The spectral gap from a supersymmetric partner

(a) On the line let W = 2x³ − x|x| − x/4 and H₋ = −d²/dx² + W² − W′. Bound the gap Δ above its ground state.
(b) As in (a), with W = 2x³ − x|x| − x/2.
(c) As in (a), with W = 2x³ − x|x| − x.

Bounds are rounded outwards (lower ones down, upper ones up). Percentages come from the rounded numbers as printed.

(a) With Q = d/dx + W, H₋ = Q†Q annihilates the normalizable exp(−∫W). QQ† has the same spectrum without that zero, so Δ is the lowest level of H = QQ† = −d²/dx² + V, with V = W² + W′. V and its ground state are even, so only x > 0 is written. For x > 0, V = 4x⁶ − 4x⁵ + x³/2 + 97x²/16 − 2x − 1/4.

The Bakry–Émery bound Δ ≥ inf 2W′ says nothing, as 2W′ = 12x² − 4x − 1/2 gets down to about −0.83.

For real w(x), integrating ‖ψ′ + wψ‖² by parts gives H = A†A + U, with A = d/dx + w and U = V + w′ − w² (w(0) = 0 leaves no boundary term). As A†A ≥ 0, Δ ≥ inf U, and a number lies under U if the difference can be written with no negative term.

With w = ax, U = 4x⁶ − 4x⁵ + x³/2 + (97/16 − a²)x² − 2x + a − 1/4, and inf U is largest near a = 1.99. For w = 2x,
  w′ = 2 and w² = 4x²
  U = 4x⁶ − 4x⁵ + x³/2 + 33x²/16 − 2x + 7/4
  U − 5/4 = 4x⁶ − 4x⁵ + x³/2 + 33x²/16 − 2x + 1/2 = 2(x − 1/2)² + 4x²(x² − x/2 − 1/8)² ≥ 0
so Δ ≥ 5/4 = 1.25.

No orthogonality is needed for an upper bound on the partner. The state ψ = e^(−a²x²/2) has ⟨xⁿ⁺²⟩/⟨xⁿ⟩ = (n + 1)/(2a²) and ⟨x⟩ = 1/(√π·a), and kinetic energy a²/2. So ⟨H⟩ = a²/2 + 15/(2a⁶) − 8/(√π·a⁵) + 1/(2√π·a³) + 97/(32a²) − 2/(√π·a) − 1/4, which has a minimum near a = 1.58, and a = 5/3 gives Δ ≤ 25/18 + 2187/6250 − 1944/(3125√π) + 27/(250√π) + 873/800 − 6/(5√π) − 1/4 < 1.613.

So 1.250 ≤ Δ ≤ 1.613, a gap of 23% of Δ itself. Numerically (uncertified) Δ ≈ 1.5588. On the same scale the lower bound misses it by 20%, and the upper by 3.5%.

(b) For x > 0, V = 4x⁶ − 4x⁵ − x⁴ + x³ + 25x²/4 − 2x − 1/2.

The Bakry–Émery bound Δ ≥ inf 2W′ says nothing, as 2W′ = 12x² − 4x − 1 gets down to about −1.3.

With w = ax, U = 4x⁶ − 4x⁵ − x⁴ + x³ + (25/4 − a²)x² − 2x + a − 1/2, and inf U is largest near a = 2.00. For w = 2x,
  w′ = 2 and w² = 4x²
  U = 4x⁶ − 4x⁵ − x⁴ + x³ + 9x²/4 − 2x + 3/2
  U − 17/16 = 4x⁶ − 4x⁵ − x⁴ + x³ + 9x²/4 − 2x + 7/16 = (x − 1/2)²[(x − 2/3)²(4x² + 16x/3 + 10/3) + 29x/27 + 29/108] ≥ 0
so Δ ≥ 17/16 > 1.062.

With w = bx² + ax, U = 4x⁶ − 4x⁵ − (b² + 1)x⁴ + (1 − 2ab)x³ + (25/4 − a²)x² + (2b − 2)x + a − 1/2, and inf U is largest near a = 1.83 and b = 0.434. For w = 2x²/5 + 11x/6,
  w′ = 4x/5 + 11/6 and w² = 4x⁴/25 + 22x³/15 + 121x²/36
  U = 4x⁶ − 4x⁵ − 29x⁴/25 − 7x³/15 + 26x²/9 − 6x/5 + 4/3
  U − 119/100 = (x − 1/4)²[(x − 7/8)²(4x² + 5x + 1111/400) + (1/2)(x − 617/1200)² + 4783/640000] + 857x/28800 + 391/230400 ≥ 0
so Δ ≥ 119/100 = 1.19.

The state ψ = e^(−a²x²/2) has ⟨xⁿ⁺²⟩/⟨xⁿ⟩ = (n + 1)/(2a²) and ⟨x⟩ = 1/(√π·a), and kinetic energy a²/2. So ⟨H⟩ = a²/2 + 15/(2a⁶) − 8/(√π·a⁵) − 3/(4a⁴) + 1/(√π·a³) + 25/(8a²) − 2/(√π·a) − 1/2, which has a minimum near a = 1.56, and a = 3/2 gives Δ ≤ 9/8 + 160/243 − 256/(243√π) − 4/27 + 8/(27√π) + 25/18 − 4/(3√π) − 1/2 < 1.345.

So 1.190 ≤ Δ ≤ 1.345, a gap of 12% of Δ itself. Numerically (uncertified) Δ ≈ 1.3001. On the same scale the lower bounds 1.062 and 1.190 miss it by 18% and 8.5%, and the upper by 3.5%.

(c) For x > 0, V = 4x⁶ − 4x⁵ − 3x⁴ + 2x³ + 7x² − 2x − 1.

The Bakry–Émery bound Δ ≥ inf 2W′ says nothing, as 2W′ = 12x² − 4x − 2 gets down to about −2.3.

With w = ax, U = 4x⁶ − 4x⁵ − 3x⁴ + 2x³ + (7 − a²)x² − 2x + a − 1, and inf U is largest near a = 2.07. For w = 61x/30,
  w′ = 61/30 and w² = 3721x²/900
  U = 4x⁶ − 4x⁵ − 3x⁴ + 2x³ + 2579x²/900 − 2x + 31/30
  U − 7/10 = (x − 1/3)²[x(x − 1)²(4x + 20/3) + 5(x − 20/27)² + 61657/591219] + (441/81100)(x − 1000/567)² ≥ 0
so Δ ≥ 7/10 = 0.7.

The state ψ = e^(−a²x²/2) has ⟨xⁿ⁺²⟩/⟨xⁿ⟩ = (n + 1)/(2a²) and ⟨x⟩ = 1/(√π·a), and kinetic energy a²/2. So ⟨H⟩ = a²/2 + 15/(2a⁶) − 8/(√π·a⁵) − 9/(4a⁴) + 2/(√π·a³) + 7/(2a²) − 2/(√π·a) − 1, which has a minimum near a = 1.53, and a = 3/2 gives Δ ≤ 9/8 + 160/243 − 256/(243√π) − 4/9 + 16/(27√π) + 14/9 − 4/(3√π) − 1 < 0.883.

So 0.700 ≤ Δ ≤ 0.883, a gap of 21% of Δ itself. Numerically (uncertified) Δ ≈ 0.8571. On the same scale the lower bound misses it by 18%, and the upper by 3.0%.